Which of P, Q, G, T1 and T2 are needed: 6 electrons in 7 orbitals of methylmagnesium chloride with its C–Mg bond stretched to 2.45 Å

Methylmagnesium chloride (CH₃ClMg, SMILES C[Mg]Cl), with its C–Mg bond stretched from 2.09 to 2.45 Å. Its heavy atoms lie in the xy plane. Bond lengths in Å: C–H6 1.08. We keep 6 electrons in 7 localized RHF/cc-pVDZ orbitals, and freeze the other 32. Filled in the mean field: 1 = σ(C–H6), 2 = pz(Cl), 3 = σ(C–Mg). Empty: 4 = p(Mg), 5 = pz(Mg), 6 = σ*(C–Mg), 7 = σ*(C–H6).

H = Σ h_pq E_pq + ½ Σ (pq|rs)(E_pq E_rs − δ_qr E_ps), where E_pq = a_p†a_q + b_p†b_q, and a and b annihilate up and down electrons. Our bounds are for this finite model, defined by these rounded integrals, with h_pq = h_qp, (pq|rs) = (qp|rs) = (rs|pq) and all others zero. Repulsion integrals under 4 were replaced by their mean field. All energies are in millihartree.
h11 = −2264, h22 = −1459, h33 = −1880, h44 = −1061, h55 = −1078, h66 = −1435, h77 = −1405, h13 = −129, h14 = 20, h16 = −35, h17 = −147, h25 = 24, h34 = 53, h36 = −270, h37 = −43, h46 = 29, h47 = −22, h67 = −43
(11|11) = 686, (11|22) = 112, (11|33) = 371, (11|44) = 160, (11|55) = 165, (11|66) = 323, (11|77) = 631, (22|22) = 500, (22|33) = 151, (22|44) = 201, (22|55) = 211, (22|66) = 168, (22|77) = 113, (33|33) = 470, (33|44) = 220, (33|55) = 225, (33|66) = 386, (33|77) = 378, (44|44) = 264, (44|55) = 227, (44|66) = 225, (44|77) = 161, (55|55) = 255, (55|66) = 230, (55|77) = 165, (66|66) = 349, (66|77) = 331, (77|77) = 633
(13|13) = 19, (16|16) = 14, (17|17) = 151, (25|25) = 17, (34|34) = 15, (35|35) = 15, (36|36) = 102, (37|37) = 19, (45|45) = 16, (46|46) = 25, (56|56) = 32, (67|67) = 15
(11|13) = 18, (11|14) = −20, (11|17) = −5, (11|25) = 6, (11|34) = −10, (11|36) = 116, (11|37) = 23, (11|47) = −4, (22|16) = 5, (22|17) = 9, (22|25) = −57, (22|34) = −6, (22|36) = −20, (22|46) = 18, (33|13) = 23, (33|16) = 16, (33|17) = 74, (33|25) = 10, (33|34) = −22, (33|36) = 93, (33|37) = 5, (33|46) = 7, (44|16) = 7, (44|17) = 13, (44|25) = 6, (44|34) = 8, (44|36) = −28, (44|46) = −12, (55|16) = 7, (55|17) = 13, (55|25) = 9, (55|36) = −29, (55|46) = −4, (66|13) = 14, (66|16) = 11, (66|17) = 65, (66|25) = 9, (66|34) = −11, (66|36) = 64, (66|67) = −4, (77|13) = 12, (77|14) = −17, (77|17) = −6, (77|25) = 6, (77|34) = −11, (77|36) = 124, (77|37) = 15, (77|47) = −4, (77|67) = −5
(13|16) = 14, (13|17) = 8, (13|36) = 9, (13|37) = 15, (13|46) = −4, (13|67) = 13, (14|36) = −6, (16|17) = 4, (16|37) = 11, (16|67) = 12, (17|34) = −6, (17|36) = 46, (17|37) = −6, (17|46) = 6, (17|47) = −6, (17|67) = −5, (34|36) = −7, (34|46) = −18, (35|56) = −21, (36|46) = 7, (36|47) = −4, (37|46) = −5, (37|67) = 15, (45|56) = −5

We want the energy E of the lowest singlet to within 0.4. In which order should the standard conditions be added, and which make others redundant? The variational 2-RDM (two-electron reduced density matrix) lower bound, or bootstrap, is a semidefinite program. Its unknowns are the one- and two-body moments (expectation values), and it minimizes ⟨H⟩ under conditions that the true state meets. The moments that it finds, the minimizer, need not be those of any state. They can be taken real, and averaged over spin rotations and the changes of orbitals' signs that leave H unchanged. They obey the sum rules ⟨N⟩ = 6, ⟨E_pq N⟩ = 6⟨E_pq⟩ and ⟨S²⟩ = 0, with ⟨b_p†a_q S₊⟩ = 0 since S₊ = Σ a_p†b_p annihilates a singlet. The usual conditions are ⟨O†O⟩ ≥ 0 for every O that removes two electrons (the P condition), adds two (Q) or moves one (G), and each splits into a singlet and a triplet block by the spin of O. We start with P alone. We leave aside doublet T2, which is by far the largest block. At each step we try several further conditions, and keep the cheapest that meets the target, or else the cheapest that gains at least two thirds as much as the best.

For orbital 1, say, α1 = a1†a1, β1 = b1†b1, α1′ = 1 − α1, n1 = E11, m1 = 2 − n1, S1 is its spin, and z1, s1 and d1 project on zero, single and double occupation. A configuration lists the number of electrons in each orbital. The upper bound comes from a truncated configuration-interaction (CI) trial state, here multireference CISD (up to two electrons moved from 2220000, 2200020 or 0220002), at −7087.301. Its main configurations, with their weights rounded down, are 2220000 95.9%, 2200020 2.3%, 0220002 0.72%, 1210011 0.24%, 2211000 0.20%, 2201010 0.20%. We build several such states with the help of full CI, which is affordable here, and pick one with a small error. Full CI also guides the search, by showing how much is left to gain. Numbers are computed in floating point unless they are called proved. Proved bounds are rounded outwards. Unproved energies and gains can be off by 1 in their last digit, as we round them so that they add up. Working uses the printed numbers, an expectation value given without working uses the unrounded moments, and a 0 may be a small number rounded.

Step 1. P alone gives −9653.435, which leaves a gap of 2566.134. We show a few of the moments, rounded, in units of 10⁻³. We mostly pick ones that differ a lot from the trial state's, or that a test below depends on.
moment | meaning | trial state | minimizer
m3 | holes in σ(C–Mg) | 60 | 1791
z1 | σ(C–H6) empty | 8 | −1716
z2 | pz(Cl) empty | 0 | −1979
m1m2 | holes in σ(C–H6) times holes in pz(Cl) | 0 | 6096
S1·S2 | spin correlation of σ(C–H6) and pz(Cl) | 0 | −2023
E31 | an electron from σ(C–H6) to σ(C–Mg) | 6 | 753
E71 | an electron from σ(C–H6) to σ*(C–H6) | 9 | 350
Against the trial state, the minimizer changes the terms of H that move no electrons by −2264.92. Among the others, it saves most on moving an electron from σ(C–H6) to σ(C–Mg) (−193.17), then an electron from σ(C–H6) to σ*(C–H6) (−71.11).

To find the numbered tests, we scan thousands of simple inequalities at the minimizer, and pick a few that it breaks, favouring short ones with a large estimated gain.

(1) This tests the spins and occupations of σ(C–H6) and pz(Cl) with the G operators u = a2†a1 and v = b2†b1.
⟨u†u⟩ = ⟨α1α2′⟩ = ⟨α2′ − α1′α2′⟩ = −490 − 850 = −1340, which is already impossible
⟨v†v⟩ = ⟨β1β2′⟩ = ⟨β2′ − β1′β2′⟩ = −490 − 850 = −1340, which is already impossible
⟨u†v⟩ = ⟨a1†b2†b1a2⟩ = 1349
For O = u − v, ⟨O†O⟩ = −1340 + (−1340) − 2(1349) = −5378, which is impossible. The trial state gives 0.7.

(2) This tests a diagonal element of Q on pz(Cl), with u = a2†b2†.
⟨u†u⟩ = ⟨α2′β2′⟩ = −1979, which is impossible. The trial state gives 0.3.

Erdahl's T1 condition is ⟨O†O + OO†⟩ ≥ 0 for any sum O of products of three annihilators. The three-body terms cancel. T2 is like T1, but for products of a creator followed by two annihilators. Doublet or quartet limits O to that spin.
A condition's cost is its number of Lagrange multipliers: one for an equation or inequality, and r(r + 1)/2 for each spin block with r rows, which makes 3724 for P, Q and G. Its least eigenvalue is that of its matrix at the current minimizer, in the moments' units, with a row for each distinct product of operators. Its gain is the rise in the bound when we add it and solve again.
condition | cost | least eigenvalue | gain
singlet Q | 406 | −2000 | 2238.011
triplet Q | 231 | −500 | 1409.625
singlet G | 1225 | −6000 | 2556.990
triplet G | 1225 | −3000 | 2209.573
doublet T1 | 6328 | −2000 | 2559.392
quartet T1 | 630 | −500 | 1409.897
quartet T2 | 10878 | −3000 | 2533.300
We keep singlet Q, and the gap falls to 328.123.

Step 2.
moment | meaning | trial state | minimizer
m3 | holes in σ(C–Mg) | 60 | 867
n4 | electrons in p(Mg) | 5 | 478
E63 | an electron from σ(C–Mg) to σ*(C–Mg) | −35 | 174
E63m1 | an electron from σ(C–Mg) to σ*(C–Mg), times holes in σ(C–H6) | −1 | 910
E63m2 | an electron from σ(C–Mg) to σ*(C–Mg), times holes in pz(Cl) | 0 | −735

(3) This tests the amplitude for moving an electron from σ(C–Mg) to σ*(C–Mg) with the T2 operators u = b2†a1a3 and v = b2†a1a6, writing (u,v) for ⟨u†v + vu†⟩.
(u,u) = ⟨α1β2′α3 + α1′β2α3′⟩ = ⟨β2′ − α1′β2′ + α1′α3′ − β2′α3′⟩ = 4 − 81 + (−257) − 88 = −422, which is already impossible
(v,v) = ⟨α1β2′α6 + α1′β2α6′⟩ = ⟨α1′ − α1′β2′ − α1′α6 + β2′α6⟩ = 50 − 81 − 50 + 30 = −51, which is already impossible
(u,v) = ⟨−a6†a3α1′ + a6†a3β2′⟩ = −290 + (−124) = −414
For O = 3u + 2v, (O,O) = 9(−422) + 4(−51) + 12(−414) = −8970, which is impossible. The trial state gives 43.

(4) This tests the amplitude for moving an electron from σ(C–Mg) to σ*(C–Mg) with the T1 operators u = a1a3a7 and v = a1a6a7.
(u,u) = ⟨α1α3α7 + α1′α3′α7′⟩ = ⟨α7 + α1′α3′ − α1′α7 − α3′α7⟩ = 22 + (−257) − 21 − 13 = −269, which is already impossible
(v,v) = ⟨α1α6α7 + α1′α6′α7′⟩ = ⟨α1′ − α1′α6 − α1′α7 + α6α7⟩ = 50 − 50 − 21 + 2 = −19, which is already impossible
(u,v) = ⟨−a6†a3α1′ + a6†a3α7⟩ = −290 + (−4) = −294
For O = u + v, (O,O) = −269 + (−19) + 2(−294) = −876, which is impossible. The trial state gives 0.1.

condition | cost | least eigenvalue | gain
triplet Q | 231 | −466 | 280.747
singlet G | 1225 | −1363 | 324.265
triplet G | 1225 | −346 | 238.248
doublet T1 | 6328 | −696 | 323.925
quartet T1 | 630 | −476 | 286.677
quartet T2 | 10878 | −718 | 324.141
We keep triplet Q, and the gap falls to 47.376.

Step 3.
moment | meaning | trial state | minimizer
d6 | σ*(C–Mg) doubly occupied | 24 | 69
m1 | holes in σ(C–H6) | 19 | 124
m1n7 | holes in σ(C–H6) times electrons in σ*(C–H6) | 33 | 234
S1·S4 | spin correlation of σ(C–H6) and p(Mg) | 0 | −63
E71E63 | electrons from σ(C–H6) to σ*(C–H6) and from σ(C–Mg) to σ*(C–Mg) | −87 | −491
With K = n4 + n5 + n6 + n7 electrons excited, ⟨K(K − 1)⟩/⟨K⟩ would be 1 for double excitations alone. It is 0.99 in the trial state and 2.97 in the minimizer, whose excitations come in larger bunches.

(5) This tests the amplitude for moving two electrons from σ(C–H6) and σ(C–Mg) to σ*(C–Mg) and σ*(C–H6) with the T1 operators u = b1a6a7, v = a1a6b7 and w = a1b1a3.
(u,u) = ⟨β1α6α7 + β1′α6′α7′⟩ = ⟨β1′ − β1′α6 − β1′α7 + α6α7⟩ = 62 − 43 − 59 + 19 = −21, which is already impossible
(v,v) = ⟨α1α6β7 + α1′α6′β7′⟩ = ⟨α1′ − α1′α6 − α1′β7 + α6β7⟩ = 62 − 33 − 59 + 25 = −5, which is already impossible
(w,w) = ⟨α1β1α3 + α1′β1′α3′⟩ = ⟨1 − α1′ − β1′ − α3′ + α1′β1′ + α1′α3′ + β1′α3′⟩ = 1000 − 62 − 62 − 80 + 27 + 38 + 37 = 898
(u,v) = ⟨−a1†b7†b1a7⟩ = 0
(u,w) = ⟨−a6†a7†a3a1⟩ = −112
(v,w) = ⟨−a6†b7†b1a3⟩ = 134
For O = 6u − 4v + w, (O,O) = 36(−21) + 16(−5) + 898 − 48(0) + 12(−112) − 8(134) = −2354, which is impossible. The trial state gives 652.

(6) W = S6·S7 − S3·S6 vanishes unless σ*(C–Mg) has an unpaired electron. If only orbital 7 has one too, W ≥ −¾, and if only 3 has, W ≥ −¼. If both have, W is 0 in the quartet and ±½√3 in the doublets. So, rounding down, W ≥ −⅞ s6.
⟨⅞ s6 + S6·S7 − S3·S6⟩ = ⅞(−31) + (−8) − 4 ≈ −39, which is impossible. The trial state gives 5.8.

condition | cost | least eigenvalue | gain
singlet G | 1225 | −212 | 43.838
triplet G | 1225 | −52 | 6.364
doublet T1 | 6328 | −113 | 43.180
quartet T1 | 630 | −41 | 5.977
quartet T2 | 10878 | −115 | 43.394
The last addition has cut the gain of triplet G from 238.248 to 6.364. We keep singlet G, and the gap falls to 3.538.

Step 4. The unit is now 10⁻⁴.
moment | meaning | trial state | minimizer
d7 | σ*(C–H6) doubly occupied | 78 | 99
m1m3 | holes in σ(C–H6) times holes in σ(C–Mg) | 42 | 295
m3n7 | holes in σ(C–Mg) times electrons in σ*(C–H6) | 43 | 311
E71² | a pair from σ(C–H6) to σ*(C–H6) | −1729 | −1945
E61E73 | electrons from σ(C–H6) to σ*(C–Mg) and from σ(C–Mg) to σ*(C–H6) | 42 | −1011
Against the trial state, the minimizer changes the terms of H that move no electrons by +3.74. Among the others, it saves most on moving a pair from σ(C–H6) to σ*(C–H6) (−3.26), then two electrons from σ(C–H6) and σ(C–Mg) to σ*(C–Mg) and σ*(C–H6) (−2.19).
⟨K(K − 1)⟩/⟨K⟩ is 1.75, against 0.99 in the trial state.

(7) This tests the amplitude for moving two electrons from σ(C–H6) and σ(C–Mg) to σ*(C–Mg) and σ*(C–H6) with the T2 operators u = b7†b3a7, v = b7†a1b6 and w = a1†a6a7.
(u,u) = ⟨β3α7β7′ + β3′α7′β7⟩ = ⟨α7 − β3′α7 + β3′β7 − α7β7⟩ = 106 − 86 + 69 − 99 = −10, which is already impossible
(v,v) = ⟨α1β6β7′ + α1′β6′β7⟩ = ⟨β6 − α1′β6 + α1′β7 − β6β7⟩ = 274 − 82 + 93 − 63 = 222
(w,w) = ⟨α1′α6α7 + α1α6′α7′⟩ = ⟨1 − α1′ − α6 − α7 + α1′α6 + α1′α7 + α6α7⟩ = 10000 − 107 − 274 − 106 + 66 + 105 + 63 = 9747
(u,v) = ⟨−a7†b3†b6a1⟩ = −43
(u,w) = ⟨a6†b7†b3a1⟩ = −480
(v,w) = 0
For O = 20u + 3v + w, (O,O) = 400(−10) + 9(222) + 9747 + 120(−43) + 40(−480) + 6(0) = −16615, which is impossible. The trial state gives 6645.

(8) This tests the amplitude for moving two electrons from σ(C–H6) and σ(C–Mg) to σ*(C–Mg) and σ*(C–H6) with the T1 operators u = a1b3a7, v = b1a3a7 and w = a6a7b7.
(u,u) = ⟨α1β3α7 + α1′β3′α7′⟩ = ⟨α7 + α1′β3′ − α1′α7 − β3′α7⟩ = 106 + 81 − 105 − 86 = −4, which is already impossible
(v,v) = ⟨β1α3α7 + β1′α3′α7′⟩ = ⟨α7 + β1′α3′ − β1′α7 − α3′α7⟩ = 106 + 81 − 93 − 69 = 25
(w,w) = ⟨α6α7β7 + α6′α7′β7′⟩ = ⟨1 − α6 − α7 − β7 + α6α7 + α6β7 + α7β7⟩ = 10000 − 274 − 106 − 106 + 63 + 78 + 99 = 9754
(u,v) = ⟨−a1†b3†b1a3⟩ = −15
(u,w) = ⟨−a6†b7†b3a1⟩ = 480
(v,w) = ⟨a6†b7†b1a3⟩ = −453
For O = 20u − v − w, (O,O) = 400(−4) + 25 + 9754 − 40(−15) − 40(480) + 2(−453) = −11327, which is impossible. The trial state gives 6645.

condition | cost | least eigenvalue | gain
triplet G | 1225 | −123 | 2.125
doublet T1 | 6328 | −117 | 3.082
quartet T1 | 630 | −4.6 | 0.242
quartet T2 | 10878 | −126 | 3.261
We keep quartet T2, and the gap falls to 0.277.

That meets the target. Have later blocks made earlier ones redundant? We try without each, as long as one of P, Q and G stays whole to keep the moments bounded.
without | cost saved | gap
singlet P | 406 | 0.578
triplet P | 231 | 0.281
singlet Q | 406 | 0.781
triplet Q | 231 | 0.277
singlet G | 1225 | 3.982
quartet T2 | 10878 | 3.538
We drop triplet Q, the most costly that the target can spare.

without | cost saved | gap
singlet Q | 406 | 0.788
singlet G | 1225 | 3.982
quartet T2 | 10878 | 3.858
The target needs each of these.

T2′ extends T2 by letting each of its two squares add its own single annihilators, on any of the same orbitals, to O.
We are left with singlet P, triplet P, singlet Q, singlet G and quartet T2, which cost 13146 and leave 0.277. For comparison, P, Q and G leave 1.413, and all nine blocks leave 0.132. Adding all of T2′ to those, at a cost of 74781, would leave 0.032.

For the conditions that we kept, the Lagrange multipliers write H as a constant plus terms with nonnegative expectation values (a sum-of-squares certificate, too long to print). Rounding them and the trial state, checking in exact arithmetic and rounding the result outwards proves −7087.578 ≤ E ≤ −7087.300.
Evaluating the certificate in the trial state shows where the remaining gap is, rounded so as to add up: 0.032 in singlet P, 0.001 in triplet P, 0.025 in singlet Q, 0.140 in singlet G and 0.079 in quartet T2. Full CI gives −7087.324, so 0.023 of the gap is the trial state's own error.